The low levels of HeH₄⁵⁺ as a bow tie

Nucleus 1 (charge 2) is at (0,0,0); nuclei 2,3 (charge 1) are at height z = 2.4, 1.5 from the z axis, at azimuths 0° and 180°; nuclei 4,5 (charge 1) are at height z = −2.4, 1.5 from the z axis, at azimuths 0° and 180°. They are held fixed. An electron in ℝ³, at distances r₁, …, r₅ from them, has H = −½Δ − 2/r₁ − 1/r₂ − 1/r₃ − 1/r₄ − 1/r₅ in atomic units. Which levels lie below −1.62, and in what order?

Bounds are rounded outwards (lower ones down, upper ones up). Gaps come from the printed bounds.

The point group D₂h makes the sites within {2–5} equivalent. Its 8 symmetry sectors are named here by a function that belongs to each, about the centroid, (s) being the invariant one. The second level of (s) is called 2(s). One s orbital on each of the 5 sites spans 2×(s), (x), (z) and (xz), and the 15 p orbitals span 2×(s), 3×(x), 2×(y), 3×(z), (xy), 2×(xz), (yz) and (xyz).

The table gives the distances Rᵢⱼ and, from their unrounded values, the potential of the other charges Zⱼ and ⟨H⟩ (rounded up) in each nucleus's own 1s orbital.
site | to 1 | to 2 | to 3 | to 4 | to 5 | Σ Zⱼ/Rᵢⱼ | 1s energy
1 | 0 | 2.83 | 2.83 | 2.83 | 2.83 | 1.41 | −3.41
2 | 2.83 | 0 | 3 | 4.8 | 5.66 | 1.42 | −1.91

By Birman–Schwinger, the levels below −(1.8)²/2 are as many as the eigenvalues above 1.8 of Σ ZᵢPᵢₙ/n, where Zᵢ is site i's charge and Pᵢₙ projects on its shell n of Sturmians (hydrogen orbitals with exponent 1.8) in the inner product of −½Δ + 1.62. Past shell N, replacing 1/n by 0 can only lower that count, and by 1/(N+1) only raise it. The larger count is finite once 6/(N+1) < 1.8, from N = 3 on. Interval arithmetic gives these numbers of levels in each sector, and of states in all:
N | (s) | (x) | (y) | (z) | (xz) | others | states | time
2 | ≥1 | ≥0 | ≥0 | ≥0 | ≥0 | ≥0 | ≥1 | 20 ms
3 | 1–4 | 0–2 | 0–1 | 0–3 | 0–1 | 0–1 | 1–12 | 60 ms
4 | 1–3 | 0–2 | 0–1 | 1–2 | 0–1 | 0 | 2–9 | 70 ms
6 | 2 | 1 | 1 | 1 | 0–1 | 0 | 5–6 | 0.1 s
8 | 2 | 1 | 1 | 1 | 1 | 0 | 6 | 0.2 s
So exactly 6 states, not counting spin, lie below −1.62.

Moving the exponent from 1.8 until a count changes encloses each level E.
level | N=4 (0.2 s) | N=8 (0.3 s) | N=16 (13 s) | functions | last gap/(−E)
1(s) | [−3.97, −2.69] | [−3.5, −3.3] | [−3.429, −3.395] | 1056 | 1%
2(s) | [−2.31, −1.48] | [−2.053, −1.966] | [−2.024, −2.010] | 1056 | 0.7%
1(x) | [−2.16, −1.55] | [−1.952, −1.912] | [−1.9393, −1.9347] | 1020 | 0.2%
1(y) | [−1.83, −1.42] | [−1.741, −1.727] | [−1.73757, −1.73673] | 884 | 0.05%
1(z) | [−2.31, −1.67] | [−2.132, −2.098] | [−2.1202, −2.1161] | 1020 | 0.2%
1(xz) | [−2.12, −1.24] | [−1.798, −1.710] | [−1.7714, −1.7615] | 984 | 0.6%
Of 14 pairs of levels in different sectors, these columns order 4, 13 and 14. N = 16 proves 1(s) < 1(z) < 2(s) < 1(x) < 1(xz) < 1(y). For the ground level, the first table's −3.41 is a better ceiling.

The first excitation, to 1(z), costs between 1.28 and 1.32.

With all lengths times 2, N = 16 gives 1(s) in [−2.76, −2.63], 1(z) in [−1.295, −1.282], 2(s) in [−1.289, −1.263], 1(x) in [−1.250, −1.232], 1(xz) in [−1.229, −1.197] and 1(y) in [−1.1796, −1.1741]. These enclosures don't show that any pair changes order.